A particle on a graph of six sites and ten bonds with two leads

A particle hops with amplitude −1 along the bonds 1–2, 2–3, 2–4, 2–5, 2–6, 3–5, 3–6, 4–5, 4–6, 5–6, and along semi-infinite chains: one at site 5 and one at site 6. The graph's sites have energies ε, and the chains' sites 0. Is the bottom of the spectrum, E₀, a bound state below the band edge −2?
  (a) ε = (0, 0, 0, −1, 0, 1)
  (b) ε = (2, 0, 0, 1, 1, 2)
  (c) ε = (0, 0, −1, −1, 0, 0)
  (d) ε = (2, 2, 1, 2, 2, 0)

Bounds are rounded outwards (lower ones down, upper ones up). Percentages come from the rounded numbers as printed.

(a) No hopping is positive, so for any positive ψ, H minus the ratios Hψ/ψ is a sum of squares. The least ratio is therefore a lower bound, even if ψ is not normalizable. Let ψ change by a factor x with each step out along a chain, where the ratio is then −x − 1/x. With x = 2/7 and ψ = (6, 23, 17, 23, 23, 19), Hψ on the graph is
  −23, −6 − 17 − 23 − 23 − 19 = −88, −23 − 23 − 19 = −65, −23 − 23 − 23 − 19 = −88, −23 − 17 − 23 − 19 − 46/7 = −620/7, 19 − 23 − 17 − 23 − 23 − 38/7 = −507/7
The least ratio is −620/161 there and −53/14 outside, so E₀ ≥ −620/161 ≥ −3.8510.

For an upper bound, take x = 2/7 and ψ = (2, 7, 5, 7, 7, 6). A chain at site i has the amplitudes ψᵢx, ψᵢx², …, which add ψᵢ²x²/(1 − x²) to the squared norm and −2ψᵢ²x/(1 − x²) to the energy. Over the chains Σψᵢ² = 85, so ⟨H⟩ = [−2(14 + 35 + 49 + 49 + 42 + 35 + 30 + 49 + 42 + 42) − 49 + 36 − 85·(28/45)]/[212 + 85·(4/45)] = −7559/1976 ≤ −3.8254. As that is below −2, the particle binds.

Hence −3.8510 ≤ E₀ ≤ −3.8254, a gap of 1.4% of the trial state's binding energy (3.8254 − 2 = 1.8254). Numerically (uncertified) E₀ ≈ −3.8280, so the lower bound has 90% of the slack.

(b) With x = 4/11 and ψ = (6, 28, 23, 17, 23, 19), Hψ is
  12 − 28 = −16, −6 − 23 − 17 − 23 − 19 = −88, −28 − 23 − 19 = −70, 17 − 28 − 23 − 19 = −53, 23 − 28 − 23 − 17 − 19 − 92/11 = −796/11, 38 − 28 − 23 − 17 − 23 − 76/11 = −659/11
The least ratio is −659/209 there and −137/44 outside, so E₀ ≥ −659/209 ≥ −3.1532.

For an upper bound, take x = 1/3 and ψ = (2, 9, 7, 5, 7, 6). Over the chains Σψᵢ² = 85, so ⟨H⟩ = [−2(18 + 63 + 45 + 63 + 54 + 49 + 42 + 35 + 30 + 42) + 8 + 25 + 49 + 72 − 85·(3/4)]/[244 + 85·(1/8)] = −6334/2037 ≤ −3.1094. As that is below −2, the particle binds.

Hence −3.1532 ≤ E₀ ≤ −3.1094, a gap of 3.9% of the trial state's binding energy (3.1094 − 2 = 1.1094). Numerically E₀ ≈ −3.1154, so the lower bound has 86% of the slack.

(c) With x = 3/11 and ψ = (5, 19, 18, 18, 19, 19), Hψ is
  −19, −5 − 18 − 18 − 19 − 19 = −79, −18 − 19 − 19 − 19 = −75, −18 − 19 − 19 − 19 = −75, −19 − 18 − 18 − 19 − 57/11 = −871/11, −19 − 18 − 18 − 19 − 57/11 = −871/11
The least ratio is −871/209 there and −130/33 outside, so E₀ ≥ −871/209 ≥ −4.1675.

For an upper bound, take x = 1/4 and ψ = (1, 4, 4, 4, 4, 4). Over the chains Σψᵢ² = 32, so ⟨H⟩ = [−2(4 + 16 + 16 + 16 + 16 + 16 + 16 + 16 + 16 + 16) − 16 − 16 − 32·(8/15)]/[81 + 32·(1/15)] = −5176/1247 ≤ −4.1507. As that is below −2, the particle binds.

Hence −4.1675 ≤ E₀ ≤ −4.1507, a gap of 0.78% of the trial state's binding energy (4.1507 − 2 = 2.1507). Numerically E₀ ≈ −4.1538, so the lower bound has 82% of the slack.

(d) With x = 3/7 and ψ = (3, 14, 14, 11, 15, 23), Hψ is
  6 − 14 = −8, 28 − 3 − 14 − 11 − 15 − 23 = −38, 14 − 14 − 15 − 23 = −38, 22 − 14 − 15 − 23 = −30, 30 − 14 − 14 − 11 − 23 − 45/7 = −269/7, −14 − 14 − 11 − 15 − 69/7 = −447/7
The least ratio is −447/161 there and −58/21 outside, so E₀ ≥ −447/161 ≥ −2.7764.

For an upper bound, take x = 3/7 and ψ = (1, 5, 5, 4, 5, 8). Over the chains Σψᵢ² = 89, so ⟨H⟩ = [−2(5 + 25 + 20 + 25 + 40 + 25 + 40 + 20 + 32 + 40) + 2 + 50 + 25 + 32 + 50 − 89·(21/20)]/[156 + 89·(9/40)] ≤ −2.7180. As that is below −2, the particle binds.

Hence −2.7764 ≤ E₀ ≤ −2.7180, a gap of 8.1% of the trial state's binding energy (2.718 − 2 = 0.718). Numerically E₀ ≈ −2.7209, so the lower bound has 95% of the slack.